The three lowest ¹P° levels of H⁻, with the repulsion screened at κ = 0.08

Two electrons move in continuous space around a fixed nucleus of charge 1. In atomic units,
H = p₁²/2 + p₂²/2 − 1/r₁ − 1/r₂ + exp(−0.08r₁₂)/r₁₂.
The ¹P° sector has L = 1, odd parity and symmetry in the positions of 1 and 2. Its continuum starts at E∞ = −0.5, the 1s energy of H. Enclose its lowest levels E₁ ≤ E₂ ≤ E₃, relative to the binding energies Bₖ = E∞ − Eₖ, taking the bound on E₄ from a homotopy.

Bounds and the final ranges are rounded outwards (lower ends down, upper ends up), but Ritz values along the path to the nearest. Gaps, shortfalls and margins come from the printed numbers, unless stated otherwise.

The start. Dropping exp(−0.08r₁₂)/r₁₂ leaves the hydrogenic H(0), whose lowest ¹P° levels are at least −0.62500 (1s2p), −0.55556 (1s3p), −0.53125 (1s4p), −0.52000 (1s5p), −0.51389 (1s6p), −0.51021 (1s7p), −0.50782 (1s8p), −0.50618 (1s9p), −0.50500 (1s10p), −0.50414 (1s11p) and −0.50348 (1s12p).

The homotopy. H(t) = H(0) + t × exp(−0.08r₁₂)/r₁₂ increases with t, so a lower bound on a level holds for all later t. Each step picks a t at which level j is still under the known bound ρ on level j + 1, and bounds level j by Temple's inequality, Eⱼ ≥ ⟨H⟩ − σ²/(ρ − ⟨H⟩), for a function of 179 terms with variance σ². It starts from H(0)'s level 6, and rounds each bound down:
t | known | ⟨H(t)⟩ | σ² | new
0.66 | E₆ ≥ −0.51021 | −0.510307 | 1.20e-8 | E₅ ≥ −0.51044
1 | E₅ ≥ −0.51044 | −0.511994 | 6.48e-9 | E₄ ≥ −0.512
So the index falls from 6 to 4, and that level's Ritz value at t = 1 is −0.51199.

The lowest Ritz values along the path, in the homotopy's space of 179 terms:
t | E₁ | E₂ | E₃ | E₄ | E₅
0 | −0.62500 | −0.55556 | −0.53125 | −0.52000 | −0.51389
0.25 | −0.58497 | −0.54254 | −0.52582 | −0.51728 | −0.51234
0.5 | −0.55927 | −0.53364 | −0.52175 | −0.51509 | −0.51103
0.75 | −0.54392 | −0.52760 | −0.51871 | −0.51335 | −0.50994
1 | −0.53518 | −0.52351 | −0.51646 | −0.51199 | −0.50907

Temple and Lehmann. Take the bound on E₄ as ρ = −0.512. No level lies between E₃ and ρ, so (H − E₃)(H + 0.512) ≥ 0. Any ψ with ⟨H⟩ < −0.512 and variance σ² then gives E₃ ≥ ⟨H⟩ − σ²/(−0.512 − ⟨H⟩). Temple's bound uses the third Rayleigh–Ritz function, and Lehmann's the function that maximizes the right-hand side, among
ψ = [w₂P(Ω) + w₁P(Ω − 2)] exp(−r₁ − 0.13r₂) + [w₂P(Ω − 2) + w₁P(Ω − 3)] exp(−r₁ − 0.36r₂) + w₂P(Ω − 2) exp(−1.5r₁ − 1.5r₂) + (1 ↔ 2),
where wⱼ = xⱼ + iyⱼ, and each P(n) is any polynomial of degree n in r₁, r₂, r₁₂ (absent for n < 0). The table gives the Ritz upper bound, that function's variance, the two lower bounds, and the gap from Lehmann to Ritz.
Ω | terms | Ritz | σ² | Temple | Lehmann | gap/B₃ | seconds
1 | 4 | −0.023 | 0.0878 | – | – | – | 0.02
2 | 13 | −0.51579 | 2.81e-4 | −0.590 | −0.5219 | 0.37 | 0.1
3 | 33 | −0.51637 | 5.90e-5 | −0.530 | −0.51671 | 0.021 | 0.2
4 | 69 | −0.516452 | 3.61e-6 | −0.51727 | −0.516466 | 8.5e-4 | 0.7
5 | 126 | −0.5164555 | 9.81e-8 | −0.516478 | −0.5164575 | 1.2e-4 | 2
Up to Ω = 1 the Ritz value exceeds −0.512, so no lower bound is given. Interval arithmetic certifies −0.5164575 ≤ E₃ ≤ −0.5164555, and the upper bound gives the scale B₃ ≈ 0.01646.

A certificate of 12 terms:
ψ = (1 − 0.1304r₂ + 0.005762r₂² + 0.00002719r₁r₂ − 0.00002739r₁r₁₂ − 0.00008068r₂³ + 0.00000001137r₁r₁₂²) w₂ exp(−r₁ − 0.13r₂) + (−0.9715 − 0.1192r₂ − 0.003386r₁₂) w₂ exp(−r₁ − 0.36r₂) + (−0.05287r₂ − 0.05371r₁) w₂ exp(−1.5r₁ − 1.5r₂) + (1 ↔ 2)
has ⟨H⟩ ≈ −0.514828 and σ² ≈ 5.61e-6. Subtracting 5.61e-6/0.002828 gives E₃ ≥ −0.51682, which is 0.022 B₃ short of the upper bound. Refitting without each term in turn, with unrounded coefficients, multiplies the shortfall by 2.7, 3.5, 5.2, 1.0, 1.0, 8.0, 1.0, 2.8, 2.0, 1.3, 1.1, 1.2.

Uncertified moments of three trial functions for E₃, where a cusp is the mean logarithmic slope of ψ at contact:
function | Ritz, Ω = 2 | Lehmann, Ω = 2 | Ritz, Ω = 5
⟨r₁⟩ = ⟨r₂⟩ | 21.66 | 23.54 | 22.06
⟨r₁₂⟩ | 41.85 | 45.61 | 42.65
⟨1/r₁₂⟩ | 0.04032 | 0.02400 | 0.03350
cusp in r₁ (Kato's value: −1) | −1.000 | −1.000 | −1.000

Level 2. The lower bound on E₃, rounded down, now serves as ρ = −0.51646, with
ψ = [w₂P(Ω) + w₁P(Ω − 2)] exp(−r₁ − 0.17r₂) + w₂P(Ω − 2) exp(−1.5r₁ − 1.5r₂) + (1 ↔ 2).
Ω | terms | Ritz | σ² | Temple | Lehmann | gap/B₂ | seconds
1 | 4 | −0.515 | 0.00270 | – | – | – | 0.03
2 | 12 | −0.5233 | 5.06e-5 | −0.5307 | −0.5274 | 0.17 | 0.1
3 | 28 | −0.52344 | 4.24e-5 | −0.5296 | −0.52388 | 0.019 | 0.2
4 | 55 | −0.523497 | 8.53e-6 | −0.5248 | −0.523550 | 0.0023 | 0.3
5 | 96 | −0.523510 | 8.50e-7 | −0.52364 | −0.523521 | 4.7e-4 | 0.9
6 | 154 | −0.5235111 | 2.23e-7 | −0.523543 | −0.5235145 | 1.4e-4 | 2
Up to Ω = 1 the Ritz value exceeds −0.51646, so no lower bound is given. So −0.5235145 ≤ E₂ ≤ −0.5235111, and the upper bound gives the scale B₂ ≈ 0.02351.

A certificate of 11 terms:
ψ = (1 + 0.159r₁₂ + 0.0786r₂² − 0.0537r₁r₂ − 0.0141r₂r₁₂ + 0.0534r₁r₁₂ − 0.00391r₂³ + 0.00133r₁r₂² − 0.00132r₁r₁₂² + 0.0000971r₁₂³) w₂ exp(−r₁ − 0.17r₂) + (0.00177r₁₂) w₁ exp(−r₁ − 0.17r₂) + (1 ↔ 2)
has ⟨H⟩ ≈ −0.522097 and σ² ≈ 1.095e-5. Subtracting 1.095e-5/0.005637 gives E₂ ≥ −0.52404, which is 0.022 B₂ short of the upper bound. Refitted without each term in turn, the shortfall grows by factors of 1.5, 1.4, 11, 1.7, 1.3, 1.7, 17, 1.4, 1.4, 1.2, 1.0.

Where the slack in E₂ is. By quadrature, each range of the larger distance holds these shares of the Ritz function's probability and variance:
max(r₁, r₂) | probability at Ω = 5 | σ² at Ω = 2 | σ² at Ω = 5
below 0.5 | < 0.1% | 1.0% | 11.1%
0.5 to 4 | 0.3% | 55.3% | 54.2%
4 to 30 | 50.5% | 35.8% | 22.7%
30 to 70 | 49.2% | 7.9% | 10.0%
above 70 | < 0.1% | < 0.1% | 2.0%

Level 1. The lower bound on E₂, rounded down, now serves as ρ = −0.5236, with
ψ = [w₂P(Ω) + w₁P(Ω − 2)] exp(−r₁ − 0.33r₂) + w₂P(Ω − 2) exp(−1.5r₁ − 1.5r₂) + (1 ↔ 2).
Ω | terms | Ritz | σ² | Temple | Lehmann | gap/B₁ | seconds
0 | 1 | −0.502 | 0.00996 | – | – | – | 0.02
1 | 4 | −0.5302 | 7.16e-4 | −0.64 | −0.603 | 2.1 | 0.02
2 | 12 | −0.5345 | 2.12e-4 | −0.554 | −0.5368 | 0.065 | 0.08
3 | 28 | −0.53513 | 2.82e-5 | −0.5376 | −0.53527 | 0.0040 | 0.2
4 | 55 | −0.5351771 | 1.87e-6 | −0.53534 | −0.5351842 | 2.0e-4 | 0.4
5 | 96 | −0.53517907 | 7.11e-8 | −0.5351853 | −0.53517952 | 1.3e-5 | 1
6 | 154 | −0.535179127 | 2.68e-9 | −0.53517936 | −0.535179163 | 1.0e-6 | 3
Up to Ω = 0 the Ritz value exceeds −0.5236, so no lower bound is given. At Ω = 2, by the unrounded values, Lehmann gives up about 5.1e-4 in ⟨H⟩ to cut σ² from 2.12e-4 to 2.86e-5. So −0.535179163 ≤ E₁ ≤ −0.535179127, and the upper bound gives the scale B₁ ≈ 0.03518.

A certificate of 10 terms:
ψ = (1 + 0.45r₂ + 0.42r₁₂ − 0.092r₁r₂ − 0.014r₁² + 0.093r₁r₁₂ − 0.024r₁₂² + 0.013r₂³ + 0.00066r₁₂³) w₂ exp(−r₁ − 0.33r₂) + (−0.072r₁) w₁ exp(−r₁ − 0.33r₂) + (1 ↔ 2)
has ⟨H⟩ ≈ −0.535019 and σ² ≈ 4.50e-6. Subtracting 4.50e-6/0.011419 gives E₁ ≥ −0.53542, which is 0.0068 B₁ short of the upper bound. Refitted without each term in turn, the shortfall grows by factors of 4.2, 4.5, 5.9, 6.8, 1.2, 6.9, 2.2, 190, 1.6, 1.3.

What mattered for E₁. With the space at Ω = 5 restricted in one way at a time, the unrounded bounds lie this far from the unrounded Ritz value at Ω = 6, in units of B₁:
restriction | terms | Ritz above | Lehmann below
full space | 96 | 1.5e-6 | 1.1e-5
without exp(−1.5r₁ − 1.5r₂) | 76 | 4.1e-6 | 1.8e-4
no r₁₂ in P | 41 | 0.0030 | 0.026
even powers of r₁₂ in P | 60 | 1.7e-4 | 0.014
P linear in r₁₂ | 68 | 1.7e-5 | 0.0019
P quadratic in r₁₂ | 84 | 1.6e-6 | 3.5e-5
only the factor w₂ | 76 | 2.2e-6 | 6.7e-5

What the starting level buys:
start at t = 0 | steps in t | E₄ ≥ | margin over E₃'s upper bound, in B₃
E₄ ≥ −0.52 | none | −0.52 | too low
E₅ ≥ −0.51389 | 0.645 | −0.51417 | 0.14
E₆ ≥ −0.51021 | 0.66, 1 | −0.512 | 0.27
E₇ ≥ −0.50782 | 0.66, 1, 1 | −0.512 | 0.27
E₈ ≥ −0.50618 | 0.66, 1, 1, 1 | −0.512 | 0.27
E₉ ≥ −0.505 | 0.655, 1, 1, 1, 1 | −0.512 | 0.27
E₁₀ ≥ −0.50414 | 0.66, 1, 1, 1, 1, 1 | −0.512 | 0.27
E₁₁ ≥ −0.50348 | 0.64, 1, 1, 1, 1, 1, 1 | −0.512 | 0.27

What follows. One unit of energy is about 27.211 eV, and the approximate values come from the lower ends. The last 2 columns show how far each lower bound falls short of the best upper one, divided by that level's scale.
k | Bₖ | ≈ Bₖ in eV | H(0) | Lehmann
1 | 0.035179127 to 0.035179163 | 0.957 | 2.6 | 1.0e-6
2 | 0.0235111 to 0.0235145 | 0.640 | 1.4 | 1.4e-4
3 | 0.0164555 to 0.0164575 | 0.448 | 0.90 | 1.2e-4
The fourth ¹P° level is bound by at most 0.012.